The magnetization curve of the spin-1 Heisenberg dimerized J₁–J₂ chain

Each cell n ∈ ℤ has spins aₙ and bₙ of length 1 (ħ = 1), and

H = H₀ − h Sᶻ_total, with H₀ = Σₙ [aₙ·bₙ + 0.5 bₙ·aₙ₊₁ − aₙ·aₙ₊₁ − bₙ·bₙ₊₁].

Bound M, the ground state's Sᶻ per cell, for h ≥ 0.

Bounds on energies, M and h are rounded outwards (lower ones down, upper ones up). Widths come from the printed bounds.

Let e(h) be the ground-state energy per cell. At h = 2, the translates of

K = 0.4 a₁·b₁ + 0.6 a₂·b₂ + 0.5 b₁·a₂ − 0.3 a₁·a₂ − 0.7 a₂·a₃ − b₁·b₂ − 0.5 aᶻ₁ − 1.6 aᶻ₂ + 0.1 aᶻ₃ − 1.2 bᶻ₁ − 0.8 bᶻ₂

add up to H. The lowest sectors of K begin at −4.879 for total Sᶻ = 1 (45 states), −5.042 for 2 (30), −5.07702 for 3 (15) and −4.927 for 4 (5). So e(2) ≥ −5.078.

Below, L ≤ e comes in the same way from clusters of up to seven spins, with optimized weights. These are separate certificates, which are not printed, and L(2) = −5.028 improves on the bound from K. A matrix-product state with ⟨H₀⟩ ≤ ε and magnetization m (both rounded safely) gives e ≤ U = ε − hm, rounded up. Reversing all spins shows that M ≥ 0 for h > 0. A ground state at h is a trial state at h′, so (h′ − h)M ≤ U(h) − L(h′), and the best h′ on each side gives the last column. A cluster certificate proves M = 2 for h > 3.001.

h | ε | m | U | L | proved M
0 | −3.8989 | 0 | −3.8989 | −4.003 | within ±0.30
0.25 | −3.8859 | 0.0952 | −3.9097 | −4.017 | 0 to 0.42
0.5 | −3.8376 | 0.2231 | −3.9491 | −4.058 | 0 to 0.55
0.75 | −3.7495 | 0.3636 | −4.0222 | −4.122 | 0.02 to 0.68
1 | −3.6192 | 0.5124 | −4.1316 | −4.221 | 0.15 to 0.83
1.25 | −3.4445 | 0.6676 | −4.279 | −4.362 | 0.31 to 0.96
1.5 | −3.2236 | 0.8282 | −4.4659 | −4.543 | 0.48 to 1.13
1.75 | −2.9546 | 0.9936 | −4.6934 | −4.757 | 0.66 to 1.26
2 | −2.6346 | 1.1642 | −4.963 | −5.028 | 0.84 to 1.44
2.25 | −2.2593 | 1.3408 | −5.2761 | −5.323 | 1.03 to 1.60
2.5 | −1.8207 | 1.5254 | −5.6342 | −5.67801 | 1.24 to 1.74
2.75 | −1.2997 | 1.7237 | −6.0398 | −6.072 | 1.44 to 1.85
3 | −0.49999 | 2 | −6.49999 | −6.50001 | 1.71 to 2
3.25 | −0.5 | 2 | −7 | −7 | 2

The trial magnetization rises at every step of this grid until it saturates.

At h = 1.5, the rows 1 and 2 give (−4.221 + 4.4659)/0.5 ≤ M ≤ (−4.4659 + 5.028)/0.5. That interval depends on the cluster (a run of sites in the order a₁, b₁, a₂, …) as follows. The row a₁…a₃ beats the −5.078 of K on the same cluster, because K has simple weights in place of the optimal ones.

best of up to three clusters of each length, by the sum of both L | L(1) | L(2) | M(1.5) | width, as a part of saturation | time
a₁…b₂ | −4.396 | −5.136 | 0.13 to 1.35 | 61% | 0.05 s
a₁…a₃ | −4.303 | −5.077 | 0.32 to 1.23 | 46% | 0.2 s
a₁…b₃ | −4.245 | −5.038 | 0.44 to 1.15 | 36% | 0.3 s
first table (up to 7 spins) | −4.221 | −5.028 | 0.48 to 1.13 | 33% | 2 s

The rounded table can't prove an exactly flat plateau, but it limits how wide one can be. A state of magnetization M has ⟨H₀⟩ ≥ L + hM for every row of the first table. To be a ground state it must lie at or below every trial energy, which is possible only between the fields listed here for chosen values of M.

M | ⟨H₀⟩ ≥ | lowest h | highest h
0 | −4.003 | 0 | (−3.7495 + 4.003)/0.3636 ≤ 0.70
1 | −3.007 | (−3.007 + 3.4445)/(1 − 0.6676) ≥ 1.31 | (−2.2593 + 3.007)/(1.3408 − 1) ≤ 2.20